The dipole moment μ_z of nitrosyl fluoride from density matrices under an energy cap

Nitrosyl fluoride, FNO, lies in the yz plane, with z pointing from N to O and F on the +y side. It has F–N = 1.48 Å, N–O = 1.14 Å and ∠FNO = 111°. Ĥ is the Coulomb Hamiltonian of 10 electrons (14 more are frozen) in 8 orbitals: 8a′² 1a″² 9a′² 2a″² 10a′² of Hartree–Fock (RHF) in cc-pVDZ, and the 3 virtual combinations closest to the STO-3G space. Its rounded integrals define a finite-basis problem, not the continuum one. Energies are in mEh, with totals counted from E(RHF) = −228.634 Eh. The Fock levels are 8a′ −779, 1a″ −738, 9a′ −624 (85% on F), 2a″ −615 (74% on F), 10a′ −508 (39% on O), 3a″ 107 (58% on N), 11a′ 267 (59% on N) and 12a′ 797 (54% on N). Percentages are uncertified weights of orbitals on atoms and, below, of vectors in excitations i → a of the RHF determinant (only the largest are listed).

ψ is the lowest of 606 ¹A′ states (in Cs), and A is the dipole moment μ_z, Σqz over all charges q, about the centre of nuclear charge (in D). Operators are projected on these states. Enclose ⟨A⟩ in ψ by semidefinite programs over the 583 elements of the one- and two-electron density matrices, given the electron number N, the spin S and an upper bound U on the energy. Bounds are rounded outwards. Widths are taken from the printed bounds; other table entries, intermediate steps and diagnostics use unrounded values.

The one-electron matrix of A has the rounded eigenvalues −4.54, −3.93, −1.8, 0.8, 0.81, 2.69, 3.37, 3.4, and the frozen electrons add −4.28. Filling the unrounded ones from either end with 5 pairs gives A₋ = −21.7 ≤ A ≤ A₊ = 17.9. Shell by shell, RHF gives −4.280 (frozen electrons) − 2×0.964 (8a′) − 2×0.702 (1a″) + 2×2.540 (9a′) + 2×1.523 (2a″) + 2×0.037 (10a′) ≈ 0.59. Every state has ⟨O†O⟩ ≥ 0 for O ~ aa (D), a†a† (Q) and a†a (G), and ⟨O†O + OO†⟩ ≥ 0 for aaa (T1) and a†aa (T2). For O ~ a†a that keep its spin and spatial symmetry, the eigenstate ψ also obeys 13 Brillouin equations ⟨[Ĥ, O]⟩ = 0 (B) and, being the lowest, stability, ⟨[O†, [Ĥ, O]]⟩ ≥ 0 (St). So ⟨A⟩ lies between the extremes of A over all density matrices that pass these tests and have ⟨Ĥ⟩ ≤ U; no gap is needed. With U = −91.21, from full CI, verified dual solutions give these intervals, whose widths are in units of 0.213, the distance from RHF's 0.589 to the uncertified true 0.802:
conditions | largest block | seconds | energy ≥ | ⟨A⟩ | width
D and occupations ≤ 2 | 21 | 0.90 | −7765 | [−16.5, 17.9] | 160
DQ | 21 | 1.4 | −423 | [−5.5, 6.4] | 56
DQG | 34 | 3.5 | −98.7 | [−0.1, 1.7] | 8.5
DQG + B | 34 | 3.1 | −98.7 | [0.51, 1.07] | 2.6
DQG + T1 + T2 | 260 | 120 | −91.61 | [0.60, 1.00] | 1.9
DQG + T1 + T2 + B | 260 | 120 | −91.61 | [0.74, 0.86] | 0.56

B removes 69% of the DQG width. It cannot raise the energy bound, since the relaxed set is closed under orbital rotations. T1 and T2 take the distance from that bound to U from 7.49 to 0.4, for which a square-root law predicts a width of 1.8×√(0.4/7.49) ≈ 0.42; it is 0.4. Keeping occupations between 0 and 2, DQG + B gives [0.45, 1.14] without D, [0.0, 1.3] without Q and [−4.6, 4.3] without G.

On states of this N and S, with the squares O†O sorted by O's spin, the DQG certificates read, with rounded multipliers, A + 0.1 ⪰ 0.0564(U − Ĥ) + squares, whose mean in ψ includes 72% from singlet G, 11% from singlet Q and 8.8% from triplet G; and 1.7 − A ⪰ 0.0557(U − Ĥ) + squares, whose mean in ψ includes 74% from singlet G, 9.8% from triplet G and 8.3% from singlet Q. DQG's extreme one-electron density matrices (uncertified) differ most in:
element | of A | at the minimum | in ψ | at the maximum
2a″–3a″ | 1.85 | −0.148 | −0.060 | 0.004
10a′–11a′ | 1.88 | 0.002 | 0.055 | 0.118
1a″–3a″ | 1.9 | 0.020 | 0.056 | 0.099
8a′–12a′ | 1.51 | −0.036 | −0.018 | 0.002
The minimum has |⟨[Ĥ, O]⟩| = 140 for the rotation of 2a″ into 3a″, and a violated doublet T2 condition, led by a†(10a′) a(8a′) a(3a″). The maximum has |⟨[Ĥ, O]⟩| = 130 for the rotation of 10a′ into 11a′, and a violated doublet T2 condition, led by a†(1a″) a(10a′) a(11a′).

Looser caps give these intervals, beside the extremes over genuine states under the same cap:
cap U | all ¹A′ states (uncertified) | DQG | DQG + B | DQG + B + St
none | – | [−21.7, 17.9] | [−20.5, 13.9] | [−9.3, 6.9]
0 (RHF) | [−2.1, 3.7] | [−2.3, 3.9] | [−0.5, 1.9] | [−0.5, 1.9]
−85.9 (CISD) | [0.1, 1.5] | [−0.3, 1.9] | [0.41, 1.15] | [0.41, 1.15]
−91.21 (full CI) | [0.788, 0.817] | [−0.1, 1.7] | [0.51, 1.07] | [0.51, 1.07]

Under the RHF and CISD caps, DQG + B gives a narrower interval than perfect knowledge of which density matrices belong to states would. With no cap, B and St leave 41% of DQG's interval, and B alone 87%. The RHF value, 0.589, is first excluded by DQG + T1 + T2, and DQG + T1 + T2 + B proves that correlation in this space raises ⟨A⟩ by 0.15 to 0.28 D. ⟨A⟩ is positive, as DQG + B is the first to prove.